Relaxation rate of a kinetically constrained three-state chain

In equilibrium the sites of an infinite chain independently hold 0, 1 or 2, with probabilities 1/6, 1/2 and 1/3. Site i is redrawn at rate 1 in the surroundings 0·1, 1·1, 1·2, 2·1, 2·2 and at rate 2 in the surroundings 0·0, 0·2, 1·0 (the dot is site i), and is frozen otherwise. Bound the generator's gap Δ.

All bounds are rounded outwards (lower ones down, upper ones up). The percentage width comes from the printed bounds, as does the percentage after “at least”, which is rounded down.

Minus the generator is H = Σhᵢ, where hᵢ = g(1 − average over site i), and the rate g depends on the context, which is written with a dot for that site. A site with 1 on its right is always mobile, so that string can spread to free any site, and only constants are invariant.

On 2 free sites (in parentheses) between fixed ones, the slowest blocks of H are
1(00,01,02,10,11,12,20,21,22)0: [[20,−6,−4,−6,0,0,−4,0,0], [−2,11,−4,0,−3,0,0,−2,0], [−2,−6,13,0,0,−3,0,0,−2], [−2,0,0,16,−6,−4,−4,0,0], [0,−1,0,−2,9,−4,0,−2,0], [0,0,−1,−2,−6,11,0,0,−2], [−2,0,0,−6,0,0,8,0,0], [0,−1,0,0,−3,0,0,4,0], [0,0,−1,0,0,−3,0,0,4]]/6, characteristic polynomial x(x − 3)(3x² − 9x + 4)(3x² − 15x + 13)(9x³ − 45x² + 61x − 24), eigenvalues 0, (9 − √33)/6, 0.725, (15 − √69)/6, 1.19, …
2(00,01,02,10,11,12,21,22)0: [[10,−6,−4,0,0,0,0,0], [−2,11,−4,0,−3,0,−2,0], [−2,−6,13,0,0,−3,0,−2], [0,0,0,10,−6,−4,0,0], [0,−1,0,−2,9,−4,−2,0], [0,0,−1,−2,−6,11,0,−2], [0,−1,0,0,−3,0,4,0], [0,0,−1,0,0,−3,0,4]]/6, characteristic polynomial x(x − 3)(3x² − 9x + 5)(9x² − 27x + 17)(3x² − 9x + 4), eigenvalues 0, (9 − √33)/6, (9 − √21)/6, (9 − √13)/6, (9 + √13)/6, …

A short certificate, checked exactly, is M = 0.57{h₁,h₂} + 0.43{h₂,h₃} + {h₁,h₃} + ΣᵢΣ_P aᵢ(P) g(P) Pᵢ ≥ 0, where h = Σg(P) P, with one projector P for each context:
context | g | a₁, a₂, a₃ | g − Σa
0·0 | 2 | −0.25, 1.1, 0.64 | 0.51
0·1 | 1 | 0.12, 0.1, 0.27 | 0.51
0·2 | 2 | 0.57, 0.45, 0.47 | 0.51
1·0 | 2 | −0.2, 1, 0.69 | 0.51
1·1 | 1 | 0.14, 0.16, 0.19 | 0.51
1·2 | 1 | 0.3, 0.11, 0.08 | 0.51
2·1 | 1 | 0.3, 0.37, −0.18 | 0.51
2·2 | 1 | 0.26, 0.32, −0.09 | 0.51
The anticommutators have total weight 1 at each distance up to 2, as in H², and farther terms commute and have products ≥ 0. So the translates of M add up to at most H² − 0.51H, and Δ ≥ 0.51.

Upper bounds. A test function Σₓe^(ikx)uₓ gives Δ ≤ f/S, its Dirichlet form over its variance, per site. Below, [w] is 1 where the string w occurs and 0 elsewhere. For u = [0] at k = 0, f sums probability × rate × |change|² over one direction of each move that contributes: (1→0)1 1/4 × 1/6 × 1; (2→0)1 1/6 × 1/6 × 1; 0(1→0)0 1/72 × 1/3 × 1; 0(1→0)2 1/36 × 1/3 × 1; 0(2→0)0 1/108 × 1/3 × 1; 0(2→0)2 1/54 × 1/3 × 1; 1(1→0)0 1/24 × 1/3 × 1; 1(1→0)2 1/12 × 1/6 × 1; 1(2→0)0 1/36 × 1/3 × 1; 1(2→0)2 1/18 × 1/6 × 1; 2(1→0)2 1/18 × 1/6 × 1; 2(2→0)2 1/27 × 1/6 × 1. S is the Fourier sum of the covariances at all distances. The best few distinct bounds from each length of string, with k the best multiple of π/2 or π/3 for each u:
u | mean | covariance at distance 0, 1, … | k | S | f | Δ ≤
[0] | 1/6 | 5/36 | 0 | 5/36 | 25/162 | 10/9
[11] | 1/4 | 3/16, 1/16 | 0 | 5/16 | 19/48 | 19/15
[21] | 1/6 | 5/36, −1/36 | π | 7/36 | 17/72 | 17/14
[121] | 1/12 | 11/144, −1/144, 1/144 | π | 5/48 | 11/72 | 22/15
[220] | 1/54 | 53/2916, −1/2916, −1/2916 | π | 53/2916 | 155/5832 | 155/106
Optimizing u on 1, 2, 3, 4, 5 sites (2, 6, 18, 54, 162 parameters, 0.1 s) gives Δ ≤ 10/9, 1.05, 0.916, 0.8909, 0.8888 at k = 0, π, π, π, π.

Lower bounds. Let εₘ be the least nonzero level of m consecutive terms with the worst fixed boundary. Terms more than 1 apart commute, so their products are ≥ 0, and ‖h‖ ≤ 2. Squaring the block and adding its translates, as Knabe did, then gives Δ ≥ (mεₘ − 2)/(m − 1). Gosset and Mozgunov's weights j(m + 1 − j) on the terms give (35/32)(ε₅ − 2/7) at m = 5. More flexibly, a semidefinite program makes Σᵢⱼhᵢhⱼ/(m − |i − j|) − γΣhᵢ/m + Y⊗1 − 1⊗Y ≥ 0 on the block, where Y acts on the excited states of m − 1 terms, within each class of strings that they connect. Over all translates Y cancels and only distant products are missing, so H² ≥ γH and Δ ≥ γ.
m | largest matrix | εₘ ≥ | that boundary | Knabe | Gosset–Mozgunov | unknowns in Y | γ | seconds
2 | 9 | 0.5425 | 1…0 | none | none | 24 | 0.303 | 0.05
3 | 27 | 0.3994 | 2…0 | none | none | 316 | 0.747 | 0.1
4 | 81 | 0.4403 | 2…0 | none | 0.0479 | 3159 | 0.8853 | 9
5 | 243 | 0.4412 | 2…0 | 0.0515 | 0.170 | – | not run | 0.4

What mattered at m = 3. Each version of that inequality is limited by a worst block state (uncertified), whose products at distance 0, 1, … add up to about the best γ, in units of its energy. With Y = 0 it has 34, 45, 21% of its energy on successive terms, whereas Y forces equal shares.
version | % of its energy in the leading contexts | products by distance | γ
Y = 0 | 1·0: 44, 2·2: 31, 0·0: 15, 2·1: 6, the rest: 4 | 1.588, −1.759, 0.040 | none
no products beyond distance 1 | 1·0: 18, 1·2: 18, 2·1: 17, 2·2: 17, the rest: 30 | 1.336, −0.838 | 0.498
full | 1·2: 23, 2·2: 20, 2·1: 16, 1·0: 13, the rest: 28 | 1.258, −0.644, 0.133 | 0.747

So 0.8853 ≤ Δ ≤ 0.8888, a width of 0.39% of the upper bound. The level ε₅ ≤ 0.4413, with ≈0, 1, 42, 41, 16% of its energy on successive terms, lies at least 50% below Δ: the ends put it inside the bulk gap.